Weighted clusters for the spin-1 Heisenberg model on a modulated diamond lattice, J = (1, 0.5)

Spins 1 sit on an infinite diamond lattice with a periodic pattern of couplings. Its 3D cell has eight sites (A1 to A8), and A7(0,−1,0) is A7 shifted by (0,−1,0) cells. Each cell's 16 bonds form two symmetry classes:
class 1, J₁ = 1: A1–A3, A2–A4, A5–A8, A6–A7 (making dimers)
class 2, J₂ = 0.5: A1–A2, A1–A7(0,−1,0), A1–A8(−1,0,0), A2–A5, A2–A6(0,0,1), A3–A4(−1,0,0), A3–A5(−1,0,−1), A3–A6, A4–A7, A4–A8(0,1,0), A5–A7(0,−1,1), A6–A8(−1,1,−1) (making a connected net)
H = Σ J Sᵢ·Sⱼ counts each bond once, with ħ = 1. Bound the ground-state energy per site, e.

Bounds are rounded outwards (lower ones down, upper ones up). Gaps and percentages come from the printed numbers.

Let c₁, c₂ be the means of ⟨S·S⟩ over each class. Then e = 0.5 c₁ + 0.75 c₂. Adding angular momenta shows c₁ + c₂ ≥ −3 on a two-arm star (A1, A2, A3) and c₁ + 2c₂ ≥ −4 on a three-arm star (A1, A2, A3, A7(0,−1,0)). Multiplying by 0.25 and 0.25 and summing gives e ≥ −1.7500.

Any state bounds e from above. These repeat a unit along the given cell vectors, perhaps with commuting or disjoint gates on top, so that interval arithmetic can evaluate them on the infinite lattice.
optimized unit | repeated by | e ≤
eight unentangled spins | (1,0,0) (0,1,0) (0,0,1) | −1.25 + 10⁻⁶
eight spins with 16 commuting gates exp(−iθSᶻSᶻ), one a bond, in local axes | (1,0,0) (0,1,0) (0,0,1) | −1.4413
one 10-site and one 6-site cluster | (1,0,0) (0,1,0) (0,0,2) | −1.4095
one 10-site and one 6-site cluster joined by four 3-site and two 2-site gates | (1,0,0) (0,1,0) (0,0,2) | −1.4464

For Anderson's cluster bound, spread one cell's total couplings, 4 for c₁ and 6 for c₂, over the matching terms in a cluster, to make an operator W. Averaged over its symmetry copies, ⟨W⟩ = 8e in the ground state, so e ≥ λ/8 for its lowest eigenvalue λ. The weights can be tuned, and other terms added with weights that cancel over equivalent places, since neither changes that average. These are five of 23 clusters tried with tuned weights, each the best trade-off of bound and simplicity in its size range, except IV, picked as a weaker contrast:
I, A1 with its four neighbours: A1, A3, A2, A7(0,−1,0), A8(−1,0,0)
II, a class-2 bond with four of its six neighbours: A1, A2, A3, A4, A5, A8(−1,0,0)
III, A1 with its four neighbours and three further sites: A1, A3, A2, A7(0,−1,0), A8(−1,0,0), A4, A5(−1,0,0), A6(0,−1,0)
IV, a class-1 bond with its six neighbours: A1, A3, A2, A6, A4(−1,0,0), A7(0,−1,0), A8(−1,0,0), A5(−1,0,−1)
V, a class-2 bond with its six neighbours and two further sites: A1, A2, A3, A4, A5, A8(−1,0,0), A6(0,0,1), A7(0,−1,0), A6, A7

The table has certified lower bounds on e, with the number of free weights in brackets. The gap is from a row's best bound to the best trial state's energy, relative to that energy's magnitude, 1.4464.
cluster | sites | bonds by class | equal weights | tuned weights | added pair terms | added four-site terms | gap | seconds
I | 5 | 1+3 | −1.5977 | none free | none free | none free | 10% | <0.1
II | 6 | 2+3 | −1.6990 | −1.6730 (1) | −1.6727 (4) | none free | 16% | 0.2
III | 8 | 4+3 | −1.6546 | −1.5884 (1) | −1.5884 (4) | none free | 9.8% | 0.8
IV | 8 | 1+6 | −1.5977 | none free | none free | none free | 10% | 0.2
V | 10 | 3+7 | −1.6244 | −1.5811 (4) | −1.5575 (26) | not run | 7.7% | 30
On V, tuned weights close 24% of the gap from −1.6244 and added pair terms 13%. The 5 sites of I beat the 6 of II by 0.075.

Number the sites of III from 1 to 8. Each row's terms share its weight evenly.
for | terms | equal weight | mean in a ground state of that W | tuned weight
c₁ | 1–2 | 1 | −1.151 | 3.3
c₁ | 3–6, 4–8, 5–7 | 3 | −1.601 | 0.7
c₂ | 1–3, 1–4, 1–5 | 6 | −1.214 | 6
Equal weights let c₁ be −1.601 on 3–6 but −1.151 on the equivalent 1–2. Tuning gives these two terms the weights 0.23 and 3.3, and both means become −1.443 in a mixture of the tuned W's lowest states. For total Sᶻ = 0, 1, 2, 3, 4, W's lowest levels are −12.7072, −12.6274, −12.4691, −12.2338, −11.9227, and no other sector goes below the least of them. With these rounded weights, interval Cholesky factorization proves W ≥ −12.7072, so e ≥ −1.5884.

The best lower bound is the table's entry for V with added pair terms, whose certificate isn't printed. So −1.5575 ≤ e ≤ −1.4464, which is 0.1964 to 0.3075 below the unentangled state's −1.25. Quantum Monte Carlo on 1728 sites at temperature 1/20 gives an uncertified −1.4708 ± 0.0004, 78% of the way from the lower bound to the upper.
uncertified mean | optimum of cluster V | best trial state | difference × coefficient in e
c₁ | −1.4083 | −1.3887 | 0.0098
c₂ | −1.1378 | −1.0029 | 0.1012
The last column adds up to 0.1110, which differs from cluster V's gap of 0.1111 owing to rounding.

Retuning cluster III, without added terms, at other values of J₂ gives these bounds, beside its uncertified means:
J₂ | e ≥ | c₁ | c₂
−0.1 | −1.0240 | −1.95 | 0.34
0.1 | −1.0269 | −1.93 | −0.40
0.3 | −1.2595 | −1.61 | −1.01
0.7 | −1.9448 | −1.34 | −1.21
0.9 | −2.3132 | −1.28 | −1.24
1.3 | −3.0693 | −1.16 | −1.28
Used as a trial state at another J₂, the original ground state has energy e + (1.5 c₂)(J₂ − 0.5), which can't be below that row's bound. Since e ≤ −1.4464, J₂ = 1.3 gives c₂ ≥ (−3.0693 + 1.4464)/1.2 ≥ −1.353 and J₂ = 0.1 gives c₂ ≤ (−1.0269 + 1.4464)/(−0.6) ≤ −0.699.